Choosing moments to bound the energy of a C₁₂H₁₀ cation with two squares in the Hubbard model

The neutral parent is C₁₂H₁₀, with the SMILES [CH2]C1=CC([CH2])=C1C1=CC(C=C)=C1. Its 12 carbons, numbered in that order, have one π orbital each, and the 13 bonds are 1–2–3–4–5, 6–7–8–9–10–11, 2–6, 4–6, 7–12 and 9–12. The Hamiltonian is H = −t Σ hᵢⱼ + U Σ nᵢ↑nᵢ↓, where hᵢⱼ = Σσ (c†ᵢσ cⱼσ + h.c.) hops along a bond. Here t = 1 and U = 6, so energies are in units of t.

E₀ is the lowest energy of this finite lattice model with 11 π electrons. Which of 11 families of constraints raise a lower bound on it most cheaply?

Bounds are rounded outwards (lower ones down, upper ones up). Unless stated otherwise, gaps and percentages come from the printed numbers.

The Hückel levels are ±2.476, ±2.070, ±1.193, ±1, ±0.400 and 0 (twice), so 11 free electrons leave an open shell, with one in the two orbitals at 0, at a total of −14.28. With the interaction, the best determinant found gives E₀ ≤ −5.053, and a Lanczos vector of spin 1/2 over 731,808 determinants gives E₀ ≤ −6.459. Their difference, 1.406, serves as the correlation energy.

A ground state chosen with total Sᶻ = ½ makes the matrix ⟨A†B⟩ positive semidefinite for A, B in any list of operators, and has ⟨A†(Σnᵢ − 11)⟩ = ⟨A†(Sᶻ − ½)⟩ = 0, so the least ⟨H⟩ under these conditions is a lower bound. The first list has 1, cᵢσ, nᵢ, nᵢ↑nᵢ↓, cᵢ↑cᵢ↓, the spins Sᵢ and their adjoints. Averaging over the four permutations of the atoms that preserve H leaves 538 unknown moments, and the bound is −14.280, which up to rounding is no better than dropping the interaction. No state has the optimal moments found. They make atom 10 empty, single and double with probabilities p₀ = 0.000, p₁ = 1.000 and p₂ = 0.000, for which Cauchy–Schwarz limits √(⟨h₉,₁₀⟩² + ⟨h₁₀,₁₁⟩²) to √(8p₁)(√p₀ + √p₂) = 0.00, yet they have √(0.910² + 1.760²) = 1.98.

At atom 2 the equations of motion are
  [c₂↑, H] = −c₁↑ − c₃↑ − c₆↑ + 6n₂↓c₂↑,
  [n₂↓c₂↑, H] = 6n₂↓c₂↑ − (n₂↓c₁↑ − S⁻₂c₁↓ + c†₁↓c₂↑c₂↓) − (n₂↓c₃↑ − S⁻₂c₃↓ + c†₃↓c₂↑c₂↓) − (n₂↓c₆↑ − S⁻₂c₆↓ + c†₆↓c₂↑c₂↓).
They suggest some of these 11 candidates, each taken together with adjoints, spin-rotated images and i ↔ j:
- Hubbard operators: nᵢ↓cᵢ↑ on the 12 atoms
- bond hops: c†ᵢσ cⱼσ′ on the 13 bonds
- spin-dressed electrons: Sᶻᵢcⱼ↑ + S⁻ᵢcⱼ↓ on the 13 bonds
- charge-dressed electrons: nᵢcⱼ↑ on the 13 bonds
- pair-dressed holes: c†ⱼ↓cᵢ↑cᵢ↓ on the 13 bonds
- exchange operators: Sᵢ·Sⱼ on the 13 bonds
- spin-dressed Hubbard operators: Sᶻᵢ(nⱼ↓ − ½)cⱼ↑ + S⁻ᵢ(nⱼ↑ − ½)cⱼ↓ on the 13 bonds
- distant hops: c†ᵢσ cₖσ′ on the 15 pairs i, k two bonds apart
- distant pairs: cᵢσ cₖσ′ on the 15 pairs i, k two bonds apart
- two-site density matrices: ρ ⪰ 0 on the 13 bonds
- three-site density matrices: ρ ⪰ 0 on the 19 connected triples

Each round tries every candidate left. The table gives the share of the remaining gap that it closes, and in brackets the moments that it adds. Of those that close at least 2% and a third of the round's largest share, the best per added moment is kept. A row ends when its family is kept, and too large means over 3500 moments. We stop after five rounds. Figures for sets whose bounds aren't printed use unrounded values.

candidate | round 1 | round 2 | round 3 | round 4 | round 5
Hubbard operators | 75% (234) | 63% (186)
bond hops | 62% (921) | 44% (889) | 3% (889) | 5% (797) | too large
spin-dressed electrons | 0% (602) | 32% (554) | 42% (810)
charge-dressed electrons | 46% (574) | 15% (526) | 7% (782) | 8% (1208) | too large
pair-dressed holes | 42% (538) | 16% (506) | 4% (762) | 9% (1204) | too large
exchange operators | 0% (229) | 0% (229) | 0% (229) | 0% (229) | 0% (217)
spin-dressed Hubbard operators | 0% (654) | 10% (606) | 7% (810) | 34% (1170)
distant hops | 0% (1103) | 7% (1103) | 1% (1067) | 10% (981) | too large
distant pairs | 0% (451) | 5% (451) | 1% (415) | 9% (415) | 6% (415)
two-site density matrices | 41% (48)
three-site density matrices | 69% (1808) | 48% (1760) | 33% (1704) | 34% (1444) | too large

round | added | moments | largest block | seconds for the kept set | E₀ ≥ | gap/correlation energy
1 | two-site density matrices | 586 | 26 | 0.6 | −11.044 | 326%
2 | Hubbard operators | 772 | 26 | 1 | −8.160 | 121%
3 | spin-dressed electrons | 1582 | 34 | 3.1 | −7.438 | 70%
4 | spin-dressed Hubbard operators | 2752 | 50 | 12 | −7.104 | 46%
5 | distant pairs | 3167 | 50 | 17 | −7.063 | 43%

The spin-dressed electrons work together with the two-site density matrices: they raise the bound by under 0.001 in round 1, but by 1.469 in round 2. Once the two-site density matrices are in, the gain from charge-dressed electrons falls from 3.573 to 0.685. Leaving one family out of the final set multiplies its gap by 1.25 (two-site density matrices), 4.3 (Hubbard operators), 2.5 (spin-dressed electrons), 1.48 (spin-dressed Hubbard operators) and 1.07 (distant pairs).

Here are some uncertified moments of the optima found, beside the symmetry-averaged trial state's. Some spin correlations are left out.

moment | round 1 | round 2 | round 5 | trial state
⟨n₁⟩ | 0.916 | 0.972 | 0.956 | 0.945
⟨n₂⟩ | 0.948 | 0.895 | 0.905 | 0.903
⟨n₃⟩ | 0.911 | 0.913 | 0.913 | 0.937
⟨n₆⟩ | 0.929 | 0.856 | 0.868 | 0.763
⟨n₇⟩ | 0.955 | 0.864 | 0.876 | 0.824
⟨n₁↑n₁↓⟩ | 0.027 | 0.029 | 0.029 | 0.029
⟨n₂↑n₂↓⟩ | 0.047 | 0.060 | 0.061 | 0.062
⟨n₃↑n₃↓⟩ | 0.015 | 0.035 | 0.038 | 0.031
⟨n₆↑n₆↓⟩ | 0.020 | 0.041 | 0.053 | 0.043
⟨n₇↑n₇↓⟩ | 0.044 | 0.052 | 0.055 | 0.049
⟨h₁₂⟩ | 1.091 | 0.952 | 0.919 | 0.948
⟨h₂₃⟩ | 0.970 | 0.840 | 0.733 | 0.573
⟨h₂₆⟩ | 0.987 | 0.776 | 0.711 | 0.696
⟨h₆₇⟩ | 1.012 | 0.861 | 0.878 | 0.823
⟨h₇₈⟩ | 0.954 | 0.838 | 0.738 | 0.712
⟨S₁·S₂⟩ | – | – | −0.420 | −0.435
⟨S₂·S₃⟩ | – | – | −0.220 | −0.172
⟨S₂·S₆⟩ | – | – | −0.173 | −0.124
⟨S₆·S₇⟩ | – | – | −0.267 | −0.133

The mean occupations per one-electron orbital, each rounded on its own, are:

level | round 1 | round 2 | round 5 | trial state
−2.476 | 1.952 | 1.904 | 1.800 | 1.745
−2.070 | 1.936 | 1.858 | 1.744 | 1.695
−1.193 | 1.847 | 1.614 | 1.599 | 1.545
−1.000 | 1.978 | 1.515 | 1.544 | 1.541
−0.400 | 1.499 | 1.083 | 1.193 | 0.995
0.000 | 0.765 | 0.865 | 0.878 | 0.966
0.400 | 0.098 | 0.546 | 0.398 | 0.381
1.000 | 0.019 | 0.346 | 0.322 | 0.395
1.193 | 0.083 | 0.283 | 0.296 | 0.342
2.070 | 0.026 | 0.057 | 0.186 | 0.235
2.476 | 0.030 | 0.063 | 0.162 | 0.192

With the multipliers checked in interval arithmetic, the families kept give −7.063 ≤ E₀ ≤ −6.459. For other values of U, here is the bracket with the first list and Hubbard operators, and the share of it that one more family closes. Families that would need 1800 moments or more in the original model are left out.

U | 1 | 2 | 4 | 8 | 16
E₀ ≤ | −12.052 | −10.268 | −7.847 | −5.587 | −4.046
E₀ ≥ | −12.409 | −11.134 | −9.433 | −7.678 | −6.331
bond hops | 0.2% | 0.3% | 1% | 1% | 1%
spin-dressed electrons | 52% | 49% | 47% | 49% | 52%
charge-dressed electrons | 15% | 11% | 11% | 15% | 30%
pair-dressed holes | 9% | 5% | 4% | 3% | 2%
exchange operators | 0% | 0% | 0% | 0% | 0%
spin-dressed Hubbard operators | 7% | 7% | 7% | 13% | 25%
distant pairs | 0% | 0% | 0% | 0% | 0%
two-site density matrices | 1% | 1% | 4% | 20% | 47%